Size consistency of a 2-RDM bound: 5 electrons in 4 orbitals of Cl···F···SCH₃ with F 2.28 Å from Cl and 1.85 Å from S, far from a copy

A. The reacting complex Cl···F···SCH₃, with F 2.28 Å from Cl and 1.85 Å from S, in a straight line. Its heavy atoms lie in the xy plane. We keep 5 electrons in 4 localized ROHF/cc-pVDZ orbitals of the doublet, and freeze the other 46. Filled in the mean field: 1 = σ(F–S), 2 = pz(F). Half filled: 3 = p(Cl). Empty: 4 = σ*(F–S).

B is a copy of A, with orbitals 5, 6, 7 and 8.

H = Σ h_pq E_pq + ½ Σ (pq|rs)(E_pq E_rs − δ_qr E_ps), where E_pq = a_p†a_q + b_p†b_q, and a and b annihilate up and down electrons. Our bounds are for this finite model, defined by these rounded integrals, with h_pq = h_qp, (pq|rs) = (qp|rs) = (rs|pq) and all others zero. All energies are in millihartree.
h11 = −3071, h22 = −3105, h33 = −1432, h44 = −1808, h55 = −3071, h66 = −3105, h77 = −1432, h88 = −1808, h13 = −91, h14 = −624, h34 = −21, h57 = −91, h58 = −624, h78 = −21
(11|11) = 735, (11|22) = 692, (11|33) = 227, (11|44) = 504, (22|22) = 895, (22|33) = 250, (22|44) = 450, (33|33) = 529, (33|44) = 176, (44|44) = 471, (55|55) = 735, (55|66) = 692, (55|77) = 227, (55|88) = 504, (66|66) = 895, (66|77) = 250, (66|88) = 450, (77|77) = 529, (77|88) = 176, (88|88) = 471
(12|12) = 44, (13|13) = 13, (14|14) = 147, (23|23) = 2, (24|24) = 16, (34|34) = 10, (56|56) = 44, (57|57) = 13, (58|58) = 147, (67|67) = 2, (68|68) = 16, (78|78) = 10
(11|13) = 52, (11|14) = 167, (11|34) = −1, (22|13) = 41, (22|14) = 220, (22|34) = 14, (33|13) = −42, (33|14) = 37, (33|34) = 41, (44|13) = 41, (44|14) = 27, (44|34) = −22, (55|57) = 52, (55|58) = 167, (55|78) = −1, (66|57) = 41, (66|58) = 220, (66|78) = 14, (77|57) = −42, (77|58) = 37, (77|78) = 41, (88|57) = 41, (88|58) = 27, (88|78) = −22
(12|23) = 1, (12|24) = 23, (13|14) = 6, (13|34) = −6, (14|34) = 22, (56|67) = 1, (56|68) = 23, (57|58) = 6, (57|78) = −6, (58|78) = 22

A and B are so far apart that they don't interact, but we treat them as one system, so N = 10. Does the error of a lower bound add over the two, and how cheaply can we bound the energy E of the lowest singlet to within 0.1, using no density matrix that covers a whole molecule? The variational 2-RDM (two-electron reduced density matrix) lower bound, or bootstrap, is a semidefinite program. Its unknowns are the one- and two-body moments (expectation values), and it minimizes ⟨H⟩ under conditions that the true state meets. The moments that it finds, the minimizer, need not be those of any state. They can be taken real, and averaged over spin rotations, the changes of orbitals' signs that leave H unchanged and a common phase of A's orbitals. We start with the sum rules ⟨N⟩ = 10, ⟨E_pq N⟩ = 10⟨E_pq⟩ and ⟨S²⟩ = 0, and with ⟨O†O⟩ ≥ 0 for every O that removes two electrons (the P condition), adds two (Q) or moves one (G). At each step we try further conditions, going on to larger ones, up to a limit, if none gains much. We shortlist them by their results, and from that list keep the cheapest that meets the target, or else the cheapest that gains at least two thirds as much as the best.

For orbital 1, say, α1 = a1†a1, β1 = b1†b1, α1′ = 1 − α1, n1 = E11, m1 = 2 − n1, q1 = n1 − 1, S1 is its spin, and z1, s1 and d1 project on zero, single and double occupation. A configuration lists the number of electrons in each orbital. The upper bound comes from a trial state, here the lowest singlet eigenvector, at −17107.908. Its main configurations, with their weights rounded down, are 22102210 96.5%, 02122210 1.4%, 22100212 1.4%, 12112210 0.16%, 22101211 0.16%, 12022210 0.08%. Numbers are computed in floating point unless they are called proved. Proved bounds are rounded outwards. Unproved energies and gains can be off by 1 in their last digit, as we round them so that they add up. Working uses the printed numbers, an expectation value given without working uses the unrounded moments, and a 0 may be a small number rounded.

The best way to share the electrons is A with 5 electrons and spin ½, at −8553.954, and B with 5 electrons and spin ½, at −8553.954. On each alone, P, Q and G leave gaps of 0.250 and 0.250, which add up to 0.500. H has no terms that link A and B, so equally good minimizers can differ in the moments that do, and a difference or violation there may cost no energy.

Step 1. P, Q and G give −17108.839, which leaves a gap of 0.931. We show a few of the moments, rounded, in units of 10⁻⁴. We mostly pick ones that differ a lot from the trial state's, or that a test below depends on.
moment | meaning | trial state | minimizer
z1 | σ(F–S) of A empty | 147 | 157
m1q3 | holes in σ(F–S) of A times excess electrons in p(Cl) of A | −8 | 44
S1·S3 | spin correlation of σ(F–S) of A and p(Cl) of A | −8 | −74
S1·S7 | spin correlation of σ(F–S) of A and p(Cl) of B | −2 | 73
S3·S5 | spin correlation of p(Cl) of A and σ(F–S) of B | −2 | 73
E31 | an electron from σ(F–S) of A to p(Cl) of A | 13 | −30
E75 | an electron from σ(F–S) of B to p(Cl) of B | 13 | −30
Against the trial state, the minimizer changes the terms of H that move no electrons by +3.00. Among the others, it saves most on moving an electron from σ(F–S) of A to p(Cl) of A (−0.62), then an electron from σ(F–S) of B to p(Cl) of B (−0.62), then a pair from σ(F–S) of A to σ*(F–S) of A (−0.47).

From the trial state to the minimizer, A's mean number of electrons goes 5.0000 → 5.0000, its variance 0.0000 → 0.0008 and its squared spin 0.7500 → 0.7271. A's energy changes by −0.4654, and B's by −0.4654.

To find the numbered tests, we scan thousands of simple inequalities at the minimizer, and pick a few that it breaks, favouring short ones with a large estimated gain.

(1) The spin of p(Cl) of B can couple to σ(F–S) of A only while that holds one electron, and S1·S7 is −¾ in a singlet and ¼ in a triplet. So S1·S7 ≤ ¼ s1.
⟨¼ s1 − S1·S7⟩ = ¼(17) − 73 ≈ −69, which is impossible. The trial state gives 8.4.

Erdahl's T1 condition is ⟨O†O + OO†⟩ ≥ 0 for any sum O of products of three annihilators. The three-body terms cancel.
(2) This tests the spins and occupations of σ(F–S) of A, p(Cl) of A and σ*(F–S) of A with the T1 operators u = a1b3a4 and v = b1a3a4, writing (u,v) for ⟨u†v + vu†⟩.
(u,u) = ⟨α1β3α4 + α1′β3′α4′⟩ = ⟨¼ m1 + ¼ n4 − ¼ m1q3 − ¼ m1n4 + ¼ q3n4 − ⅓ S1·S3 + ⅓ S1·S4 − ⅓ S3·S4⟩ = ¼(332) + ¼(346) − ¼(44) − ¼(650) + ¼(31) − ⅓(−74) + ⅓(−10) − ⅓(−36) ≈ 37
(v,v) = ⟨β1α3α4 + β1′α3′α4′⟩ = ⟨¼ m1 + ¼ n4 − ¼ m1q3 − ¼ m1n4 + ¼ q3n4 − ⅓ S1·S3 − ⅓ S1·S4 + ⅓ S3·S4⟩ = ¼(332) + ¼(346) − ¼(44) − ¼(650) + ¼(31) − ⅓(−74) − ⅓(−10) + ⅓(−36) = 19.75
(u,v) = ⟨−a1†b3†b1a3⟩ = ⟨⅔ S1·S3⟩ = ⅔(−74) ≈ −49
For O = u + v, (O,O) = 37 + 19.75 + 2(−49) ≈ −41, which is impossible. The trial state gives 4.4.

T2 is like T1, but for products of a creator followed by two annihilators. Braces limit O to some orbitals. Three sets in braces give the orbitals for each of O's three factors. Doublet or quartet limits O to that spin.
A condition's cost is its number of Lagrange multipliers: one for an equation or inequality, and r(r + 1)/2 for each spin block with r rows, which makes 6304 for P, Q and G. Its least eigenvalue is that of its matrix at the current minimizer, in the moments' units, with a row for each distinct product of operators. Its gain is the rise in the bound when we add it and solve again.
We usually include T1 or T2 on one whole molecule, drawn at random. To search for good orbitals for another condition, we estimate the gains of many choices, solve with up to three of the most promising, and list the best. Other candidates may just take the orbitals of a numbered test. In all we solve with 15 conditions, and list 10.
condition | cost | least eigenvalue | gain
(1) alone | 1 | – | 0.061
T1 on {1}{3,4}{1,3,4} | 22 | −37 | 0.394
T1 on {1,3,4} | 37 | −37 | 0.428
T2 on {1,3} | 39 | −41 | 0.058
(1) for every choice of orbitals | 56 | – | 0.106
(2) for every choice of orbitals | 168 | – | 0.108
T1 on {5,6,7,8} | 220 | −37 | 0.487
T1 on {1,2,3,4} | 220 | −37 | 0.487
quartet T2 on {1,3,5}†{3,7}{1,4,5,7} | 231 | −81 | 0.159
quartet T2 on {1,3,4,8} | 300 | −44 | 0.233
We keep T1 on {1}{3,4}{1,3,4}, and the gap falls to 0.537.

Step 2.
moment | meaning | trial state | minimizer
m5q7 | holes in σ(F–S) of B times excess electrons in p(Cl) of B | −8 | 45
q7n8 | excess electrons in p(Cl) of B times electrons in σ*(F–S) of B | −17 | 35
S3·S5 | spin correlation of p(Cl) of A and σ(F–S) of B | −2 | 28
S5·S7 | spin correlation of σ(F–S) of B and p(Cl) of B | −8 | −34
E85² | a pair from σ(F–S) of B to σ*(F–S) of B | −2406 | −2437

A's mean number of electrons goes 5.0000 → 5.0004, its variance 0.0000 → 0.0004 and its squared spin 0.7500 → 0.7482. A's energy changes by −0.168, and B's by −0.369.

(3) An odd number of electrons in σ(F–S) of B and pz(F) of B leaves a net spin. With Y = m5 + m6 − 2 q7 − 1 and T = S5 + S6, Y + 2Tz is odd, so its square is at least 1, and averaging over rotations gives 3Y² + 4T² ≥ 3.
⟨Y²⟩ = ⟨5 − m5 − m6 + 4 q7 + 2 z5 + 2 z6 − 4 s7 + 2 m5m6 − 4 m5q7 − 4 m6q7⟩ = 50000 − 330 − 6 + 4(−9) + 2(156) + 2(2) − 4(9984) + 2(2) − 4(45) − 4(2) = 9824
⟨T²⟩ = ⟨¾ s5 + ¾ s6 + 2 S5·S6⟩ = ¾(19) + ¾(3) + 2(0) = 16.5
⟨3Y² + 4T² − 3⟩ = 3(9824) + 4(16.5) − 30000 = −462, which is impossible. The trial state gives 101. Mixing in 462/563 ≈ 82% of the trial state would repair it, so alone it can close at most that much of the gap.

(4) W = 2 S5·S7 + S5·S8 vanishes unless σ(F–S) of B has an unpaired electron. If only orbital 7 has one too, W ≥ −3/2, and if only 8 has, W ≥ −¾. If both have, W is ¾ in the quartet and −¾ ± ½√3 in the doublets. So, rounding down, W ≥ −(13/8) s5.
⟨(13/8) s5 + 2 S5·S7 + S5·S8⟩ = (13/8)(19) + 2(−34) + (−10) ≈ −47, which is impossible. The trial state gives 16.5. So alone it can close at most 47/63.5 ≈ 74% of the gap.

(5) An orbital that is empty or doubly occupied acts as a spin ½ (Anderson's pseudospin), which adding a pair flips. W = ¼[(n7 − 1)(n8 − 1) − (E78² + E87²)] is a product of the pseudospins of p(Cl) of B and σ*(F–S) of B. It is ¼ or −¾ if neither is singly occupied, and otherwise 0. So W ≤ ¼(1 − s7).
⟨¼(1 − s7) − W⟩ = ⟨¼ + ¼ q7 − ¼ s7 − ¼ q7n8 + ½ E87²⟩ = 2500 + ¼(−9) − ¼(9984) − ¼(35) + ½(−4) = −9, which is impossible. The trial state gives 2.9. So alone it can close at most 9/11.9 ≈ 76% of the gap.

We can ask that a few orbitals have a positive reduced density matrix, with only the electron numbers and spins that the other orbitals can complete. Its higher moments are new unknowns, shared with any other condition on those orbitals. A triangle inequality says that the probabilities of an occupation pattern on three spin orbitals and of its opposite have a nonnegative sum. A density matrix has a row for each allowed state. Higher moments are chosen to make the least eigenvalue as large as possible, even where kept conditions share them.
We solve with 19 conditions, and list 12. From a long list like this one we also drop some at random, but never the best of all.
condition | cost | least eigenvalue | gain
(4) alone | 1 | – | 0.007
(3) alone | 1 | – | 0.094
(5) alone | 1 | – | 0.072
density matrix of {7,8} | 15 | −15 | 0.165
doublet T2 on {1,3,8}†{7}{5,7} | 45 | −19 | 0.053
density matrix of {5,7,8} | 105 | −4.0 | 0.419
(3) for every choice of orbitals | 168 | – | 0.108
T1 on {1,4,5,7} | 220 | −19 | 0.087
T1 on {5,6,7,8} | 220 | −37 | 0.391
T2 on {5,7,8} | 423 | −47 | 0.417
all triangle inequalities | 1120 | −19 | 0.083
T2 on {5,6,7,8} | 2380 | −47 | 0.420
We keep the density matrix of {5,7,8}, and the gap falls to 0.118.

Step 3. The unit is now 10⁻⁵.
moment | meaning | trial state | minimizer
m1m5 | holes in σ(F–S) of A times holes in σ(F–S) of B | 102 | 1874
m1n4 | holes in σ(F–S) of A times electrons in σ*(F–S) of A | 6225 | 6256
m1n8 | holes in σ(F–S) of A times electrons in σ*(F–S) of B | 106 | 1936
m2n4 | holes in pz(F) of A times electrons in σ*(F–S) of A | 47 | 95
E41E43 | electrons from σ(F–S) of A to σ*(F–S) of A and from p(Cl) of A to σ*(F–S) of A | −2893 | −3194

A's mean number of electrons goes 5.0000 → 5.0000, its variance 0.0000 → 0.0000 and its squared spin 0.7500 → 0.7498. A's energy changes by −0.115, and B's by −0.003.

(6) An odd number of electrons in pz(F) of A and σ*(F–S) of A leaves a net spin. With Y = 2 m1 + m2 − n4 − 1 and T = S2 − S4, Y + 2Tz is odd, so 3Y² + 4T² ≥ 3.
⟨Y²⟩ = ⟨1 − m2 + 3 n4 + 8 z1 + 2 z2 + 2 d4 + 4 m1m2 − 4 m1n4 − 2 m2n4⟩ = 100000 − 56 + 3(3324) + 8(1470) + 2(22) + 2(1591) + 4(6) − 4(6256) − 2(95) = 99712
⟨T²⟩ = ⟨¾ s2 + ¾ s4 − 2 S2·S4⟩ = ¾(11) + ¾(143) − 2(0) = 115.5
⟨3Y² + 4T² − 3⟩ = 3(99712) + 4(115.5) − 300000 = −402, which is impossible. The trial state gives 60.

We solve with 12 conditions, and list 10.
condition | cost | least eigenvalue | gain
(6) alone | 1 | – | 0.019
quartet T2 on {1,3,4} | 45 | −55 | 0.060
quartet T2 on {1,4}†{1,4,7}{3,4,7} | 78 | −54 | 0.047
T1 on {1,4}{1,2,4}{2,3,4} | 146 | −36 | 0.085
(6) for every choice of orbitals | 168 | – | 0.019
doublet T2 on {1,3,4} | 378 | −97 | 0.105
T2 on {1,3,4} | 423 | −97 | 0.116
all triangle inequalities | 1120 | −59 | 0.005
T2 on {5,6,7,8} | 2380 | −7.0 | 0.003
T2 on {1,2,3,4} | 2380 | −109 | 0.117
The last addition has cut the gain of T2 on {5,6,7,8} from 0.420 to 0.003. We keep (6) alone, and the gap falls to 0.099.

In place of our additions, the density matrices of {1,2,3,4} and {5,6,7,8} would treat each molecule exactly, cost 1804 and leave 0.000. Since H conserves A's number of electrons, we could also fix it with further sum rules, and take the least of the bounds for all possible numbers. For those nearest the trial state's, P, Q and G alone then give −16621.450 for 4, −17108.472 for 5 and −16621.450 for 6.

T2′ extends T2 by letting each of its two squares add its own single annihilators, on any of the same orbitals, to O.
Our three additions cost 128, and meet the target. Leaving out each addition in turn would lose 0.283, 0.429 and 0.019. For comparison, P, Q and G would leave 0.036 with all of T1 at a cost of 15792, or 0.000 with all of T2′ at a cost of 164856.

For the conditions that we kept, the Lagrange multipliers write H as a constant plus terms with nonnegative expectation values (a sum-of-squares certificate, too long to print). Rounding them and the trial state, checking in exact arithmetic and rounding the result outwards proves −17108.008 ≤ E ≤ −17107.907. Strictly, that window is slightly wider than the target.
Evaluating the certificate in the trial state shows where the remaining gap is, rounded so as to add up: 0.002 in P, 0.016 in Q, 0.039 in G, 0.037 in T1 on {1}{3,4}{1,3,4} and 0.005 in (6). The other condition has under 0.001.